16 bosons on Haldane's sphere at 2l = 6 with Gaussian repulsion

N = 16 bosons share the 7 orbitals of one Landau level on a sphere, a finite shell with l = 3. That is the value 2l = (1/2) N − 2 of the Read–Rezayi ν = 2 state. With n_m the number of pairs of angular momentum 2l − m (m even), and Haldane's pseudopotentials V_m as coefficients,
H = 0.745 n₀ + 0.452 n₂ + 0.32 n₄ + 0.273 n₆.
These are the rounded values for exp(−r²/8) in the n = 0 Landau level, with r the chord in magnetic lengths ℓ and radius √3. There is no neutralizing background. Bound the ground-state energy E.

Bounds are rounded outwards (lower ones down, upper ones up), and the certificate's constant down. Gaps come from the printed numbers.

The 4 numbers n_m ≥ 0 sum to 120. Spread evenly over the pair states they give 66.97, the mean energy of all 74,613 states. The occupations 5006005 of the L_z orbitals give E ≤ 61.22. An unrestricted condensate (70 ms) gives E ≤ 62.14. The best vector in 2,137 occupation states (0.1 s) gives E ≤ 59.69. Gaps to the best upper bound are given as shares of the 7.28 gained below that mean.

Minimizing ⟨H⟩ over mean n_m, under conditions that every state obeys, bounds E from below. The rank-k density multipole has the square G_k = 16 + 2 Σ R_k(m) n_m ≥ 0, where the 6j symbol in R_k(m) = 7(−1)^m{3 3 6−m; 3 3 k} makes it a polynomial in x = (6 − m)(7 − m)/24 − 1: R₁ = x, R₂ = (24 x² + x − 8)/15.
With G₁ alone, the minimum 58.07 has n₀ = 144/11 and n₂ ≈ 106.91, where R₁ ≈ 0.750, −0.167 and G₁ = 0. Dually, with rounded multipliers, every V_m ≥ 0.5052 + 0.3196 R₁, and Σ R_k n_m ≥ −8, so E ≥ 120·0.5052 − 8·0.3196 ≥ 58.06.
With G₁ and G₂ alone, the minimum 59.57 has n₀ ≈ 28.68, n₂ = 816/11 and n₆ = 120/7, where R₂ ≈ 0.417, −0.500, 1.000 and G₁ = G₂ = 0. Dually, again with rounded multipliers, every V_m ≥ 0.5177 + 0.2822 R₁ + 0.0374 R₂, so E ≥ 120·0.5177 − 8·0.3196 ≥ 59.56.
Each row gives the bound, and the multipole that its minimum violates most, both from unrounded n_m.
conditions | E ≥ | gap | worst multipole | time
G_k, k ≤ 1 | 58.07 | 22% | G₂ = −80 | <1 ms
G_k, k ≤ 2 | 59.57 | 1.6% | all ≥ 0 | <1 ms
Onsager's choice, subtracting the potential's own multipole expansion, gives 59.54 (gap 2.1%).

A rounded certificate for the full linear program subtracts
0.1411 G₁ + 0.0187 G₂
from H, leaving the constant −2.55680 and pair energies ≥ 0.51773. So E ≥ 120·0.51773 − 2.55680 ≥ 59.57. The best trial state's excess of 0.12 over that sits, by unrounded values, in G₂ (80%) and n₄ (18%), with the other 2% in smaller terms.

In all, 59.57 ≤ E ≤ 59.69.

The mean n_m at each optimum, and the structure factor from all the unrounded n_m (uncertified):
m | x | spread evenly | linear program | best trial
0 | 0.75 | 55.71 | 28.68 | 30.57
2 | −0.17 | 38.57 | 74.18 | 67.14
4 | −0.75 | 21.43 | 0 | 10.21
6 | −1.00 | 4.29 | 17.14 | 12.08
G_k/16 for k = 1, …, 6, linear program: 0, 0, 1.00, 7.85, 1.27, 3.57.
Best trial: 0.00, 0.31, 1.74, 6.16, 2.21, 3.43.

Adding ⟨H⟩ ≤ 59.69 and extremizing each quantity proves that every ground state has 28.67 ≤ ⟨n₀⟩ ≤ 31.96, 58.39 ≤ ⟨n₂⟩ ≤ 74.19, 46.47 ≤ ⟨G₄⟩ ≤ 125.86 and G₁ ≤ 0.828. As L(L + 1) = 12 G₁, its angular momentum is L ≤ 2, out of a possible 48.